Stark shift of 3-nitrofuran at 15 kV/cm

Treat 3-nitrofuran (SMILES O=[N+]([O-])c1ccoc1), with the dihedral O–N–C–C(also bonded to H and O) near 0°, as a rigid rotor with principal axes a, b and c, ignoring nuclear spin and any torsion or inversion (whose tunnelling can average away a component of a real dipole). Its calculated dipole (B3LYP/def2-SVPD) is 4.12 D along the a axis and 0.37 D along the b axis. With no angular momentum about the field, a state is a function of the field's direction n = (x, y, z) in the frame (a, b, c). In GHz, with its rounded rotational constants, a coupling of 0.5034 per D·kV/cm and L = −i n×∇ on the unit sphere,

H = 5.46 L_x² + 1.65 L_y² + 1.26 L_z² − 31.1x − 2.8y.

Bound its lowest eigenvalue E, and how well 15 kV/cm orients the dipole. All claims are about this model, not about experiment.

Bounds, including derived ones and any figure marked "at least", are rounded outwards (lower ones down, upper ones up), and the field term's minimum is rounded down. Gaps and percentages come from the printed bounds.

The field term alone gives E ≥ −31.2258. To use the kinetic energy, take Barta's bound E ≥ min Hψ/ψ with ψ = exp(k·n). The linear part of this local energy is (2.91k_x − 31.1)x + (6.72k_y − 2.8)y, when k_z = 0, and the rest is −5.46(n×k)_x² − 1.65(n×k)_y² − 1.26(n×k)_z². Cancelling the linear part, with k ≈ (10.7, 0.417, 0), proves E ≥ −190, worse than before. The better choice k = (2.8, 0.2, 0) has

Hψ/ψ ≈ −22.952x − 1.456y − 0.0504x² + 1.4112xy − 9.8784y² − 13.1544z².

Add 13.155(x² + y² + z² − 1), which is zero, and complete the squares:

13.1(x + 0.05384y − 0.8757)² + 3.239(y − 0.03399)² + 0.0006z² − 23.2085.

Done in exact fractions, this gives E ≥ −23.209.

From above, k = (3.26, 0.2, 0) has |⟨n⟩| = coth 2|k| − 1/(2|k|) = 0.8469178, with |k| = 3.266129, and energy (0.8469178/3.266129)(1.455·3.26² + 3.36·0.2² − 31.1·3.26 − 2.8·0.2). Hence E ≤ −22.390.

For a convergent ladder, keep the spherical harmonics up to J, and within the rest replace the field term by its minimum, about −31.2258. That lowers H and leaves only shell J + 1 coupled; higher shells lie above 1.26(J + 2)(J + 3) − 31.2258. At J = 0 the coupled levels solve E = −31.1²/[3(−28.32 − E)] − 2.8²/[3(−24.51 − E)], the rest of shell 1 lies at −24.12, and the bound is the least of all these.

J | lower | Ritz (upper) | gap/|E| | time
0 | −38 | 0 | 170% | 5 ms
1 | −33 | −16 | 76% | 5 ms
2 | −26.4 | −21.1 | 24% | 6 ms
3 | −22.79 | −22.22 | 2.5% | 6 ms
4 | −22.430 | −22.396 | 0.15% | 8 ms
5 | −22.4138 | −22.4124 | 0.0062% | 9 ms
6 | −22.413278 | −22.413239 | 0.00017% | 10 ms
7 | −22.413266 | −22.413265 | 4.5×10⁻⁶% | 10 ms

So the exponentials miss E by 3.6% from below and 0.10% from above, and the ladder passes them at J = 3 and J = 4. Second-order perturbation theory, −(31.1²/2.91 + 2.8²/6.72)/3 = −111.2, is too low by at least 88. Harmonic libration about the field, with quanta 8.871 and 10.24, gives half their sum less 31.2258, or −21.67, too high by at least 0.74. Taken alone, the dipole along a gives [−22.337, −22.336] and the dipole along b gives [−0.37501, −0.37500]; their sum is too low by at least 0.29.

E is concave in the field, and its slope against the relative field is −√(31.1² + 2.8²)⟨cos⟩, for the angle between dipole and field. At 14.85 and 15.15 kV/cm it is at least −22.14903 and −22.67775, against at most −22.41326 midway. So (−22.14903 + 22.41326)/0.01 ≤ √(31.1² + 2.8²)⟨cos⟩ ≤ (−22.41326 + 22.67775)/0.01, and for 3-nitrofuran ⟨cos⟩ lies in [0.84619, 0.84703]. The last Ritz state has ⟨n⟩ = (0.845, 0.055, 0), uncertified, for a dipole along (0.996, 0.09, 0). The next eigenvalue of this H, 2.91 above E without a field, lies in [−9.536029, −9.536011] by the last row's matrices, which is 12.8772 to 12.8773 above it.

Gaps and ratios use the printed bounds unless stated. Intermediate decimals and uncertified values are each rounded from full precision. The comparisons with E use the table's best bounds, which are tighter than the worked exponentials'.